Onsager's lower bound for Sm¹²⁺

Sm¹²⁺ (tin-like samarium) has 50 electrons and a fixed nucleus, with H = Σᵢ(−½∇ᵢ² − 62/rᵢ) + W (continuum, nonrelativistic, atomic units), where W sums 1/rᵢⱼ over 1225 pairs. Bound its lowest energy E by replacing W with a one-electron potential.

Bounds are rounded outwards (lower ones down, upper ones up). Gaps and percentages come from the printed numbers.

The Hartree–Fock determinant [Kr] 4d¹⁰ 4f³ 5s ⁵I° gives E ≤ −9994. Its repulsion, 3314, is a spherical Hartree energy of 3531 less X = 217 for exchange and self-interaction. Dropping W leaves hydrogenic shells with 2, 8, 18 and 22 electrons, so E ≥ −62²(2/2 + 8/8 + 18/18 + 22/32) ≥ −14175.

Smear each electron into a unit cloud ∝ exp(−|x − xᵢ|²/s²). By Newton's theorem two clouds repel by at most 1/rᵢⱼ, and the 50 clouds minus any screening charge σ have positive Coulomb energy, a square that we drop. If σ is a sum of Gaussians with charges q and radii a,

W ≥ Σᵢu(rᵢ) − D,  u(r) = Σq erf(r/√(a² + s²))/r − 1/(√(2π)s),  D = ΣΣqq′/√(π(a² + a′²)).

The electrons are now independent, so E is at least the sum of the 50 lowest levels of −½∇² − 62/r + u, less D. One Gaussian, with q = 40.2, a = 0.21 and s = 0.066, makes u = 40.2 erf(r/√0.048456)/r − 1/(0.066√(2π)) and D = 40.2²/(0.21√(2π)) ≤ 3070.04. Sturm counts bound the levels from below, per electron: 1s² −1723.08, 2s² −294.81, 2p⁶ −290.92, 3s² −71.83, 3p⁶ −66.81, 3d¹⁰ −55.25, 4s² −32.71, 4p⁶ −30.69, 4d¹⁰ −26.63, 4f⁴ −21.23, so E ≥ −7479.10 − 3070.04 ≥ −10550.

Mean radii run from 0.024 to 1.3, so let each electron take, at each r, the allowed s that makes u largest. Each row refits the parameters (the first four rows start from the later ones), and its gap is measured from −9994.

Gaussians in σ | total charge | allowed widths | E ≥ | gap | gap/X | seconds
1 | 40.2 | 0.066 | −10550 | 556 | 2.56 | 0.8
4 | 49.4 | 0.057 | −10393 | 399 | 1.84 | 0.9
4 | 49.7 | 0.035, 0.11 | −10268 | 274 | 1.26 | 2
4 | 49.89 | 0.028, 0.065, 0.17 | −10232 | 238 | 1.10 | 2
1 | 39.8 | all | −10433 | 439 | 2.02 | 0.6
2 | 47.6 | all | −10227 | 233 | 1.07 | 0.9
3 | 49.6 | all | −10203 | 209 | 0.963 | 2
4 | 50 | all | −10201 | 207 | 0.954 | 3

Of the first row's gap, more Gaussians alone remove 28%, free widths alone 21%, and both 63%.

With the single width 0.057, (q, a) = (1, 0.058), (5.8, 0.079), (17.7, 0.18), (24.9, 0.56) gives D ≤ 3258.00 and, per electron, the lower bounds 1s² −1695.30, 2s² −282.99, 2p⁶ −275.36, 3s² −71.58, 3p⁶ −66.43, 3d¹⁰ −54.74, 4s² −25.25, 4p⁶ −23.14, 4d¹⁰ −18.98, 5s² −14.65, 4f² −13.94, so E ≥ −7134.20 − 3258.00 ≥ −10393.

The last row's (q, a) = (1.8, 0.024), (5.8, 0.07), (16.6, 0.18), (25.8, 0.54) gives D ≤ 3511.50 (the unrounded sum of self-energies near 53.9, 192, 611, 492 and cross terms near 159, 186, 96.9, 563, 310, 849). At a few radii, with one term for each Gaussian and the smeared electron's self-energy last, adding the terms as rounded:

r | best s | u(r) | screened charge 62 − ru
0.01 | 0.016 | 68 + 91 + 104 + 54 − 25 = 292 | 59.1
0.03 | 0.021 | 49 + 85 + 102 + 54 − 19 = 271 | 53.9
0.1 | 0.042 | 17.9 + 53.2 + 92.3 + 53.1 − 9.5 = 207.0 | 41.3
0.3 | 0.10 | 6.0 + 19.3 + 53.2 + 48.2 − 4.0 = 122.7 | 25.2
1 | 0.34 | 1.80 + 5.80 + 16.60 + 25.11 − 1.17 = 48.14 | 13.9
3 | 1.3 | 0.60 + 1.93 + 5.53 + 8.58 − 0.31 = 16.33 | 13.0

Its lowest levels, beside those of the bare nucleus:

subshell | electrons | −62²/2n² | level ≥ | running sum
1s | 2 | −1922 | −1645.38 | −3290.76
2s | 2 | −481 | −269.71 | −3830.18
2p | 6 | −481 | −257.79 | −5376.92
3s | 2 | −214 | −66.25 | −5509.42
3p | 6 | −214 | −60.75 | −5873.92
3d | 10 | −214 | −50.20 | −6375.92
4s | 2 | −120 | −19.67 | −6415.26
4p | 6 | −120 | −17.48 | −6520.14
4d | 10 | −120 | −13.48 | −6654.94
4f | 4 | −120 | −8.51 | −6688.98

So E ≥ −6688.98 − 3511.50 ≥ −10201, and the gap of 207 is 2.1% of the upper bound's size and 6.2% of the repulsion. Compared with the determinant, the lowest filling has 1 more in 4f, with 1 fewer in 5s. Deleting each Gaussian in turn, without refitting, costs 53, 248, 812 and 548.

Evaluating each step in the determinant splits the gap (uncertified):

source | first row | last row
smearing | 231 | 89
square: clouds about their spherical mean | 165 | 114
square: that mean minus σ | 139 | 1
the rest: orbital relaxation, mesh and rounding | 21 | 3

The hole energy, u minus the potential of σ, stands in for exchange. Per electron:

orbital | ⟨r⟩ | s there | exchange | hole energy | ratio
1s | 0.024 | 0.019 | −21.6 | −32.9 | 1.5
2s | 0.10 | 0.042 | −8.68 | −15.2 | 1.8
2p | 0.089 | 0.039 | −8.59 | −16.8 | 2.0
3s | 0.27 | 0.091 | −4.16 | −7.55 | 1.8
3p | 0.26 | 0.087 | −4.01 | −7.91 | 2.0
3d | 0.23 | 0.078 | −3.81 | −8.30 | 2.2
4s | 0.60 | 0.19 | −2.00 | −3.69 | 1.8
4p | 0.62 | 0.20 | −1.84 | −3.65 | 2.0
4d | 0.65 | 0.21 | −1.52 | −3.46 | 2.3
4f | 0.71 | 0.22 | −1.31 | −2.99 | 2.3
5s | 1.3 | 0.49 | −0.559 | −1.52 | 2.7

Summed over the determinant's electrons, hole energies overshoot exchange by 23, 62, 75, 39 and 0.96 in shells n = 1, 2, 3, 4 and 5. The gap is 26 times the 5s orbital's binding energy, 8.03, far too coarse for ionization energies.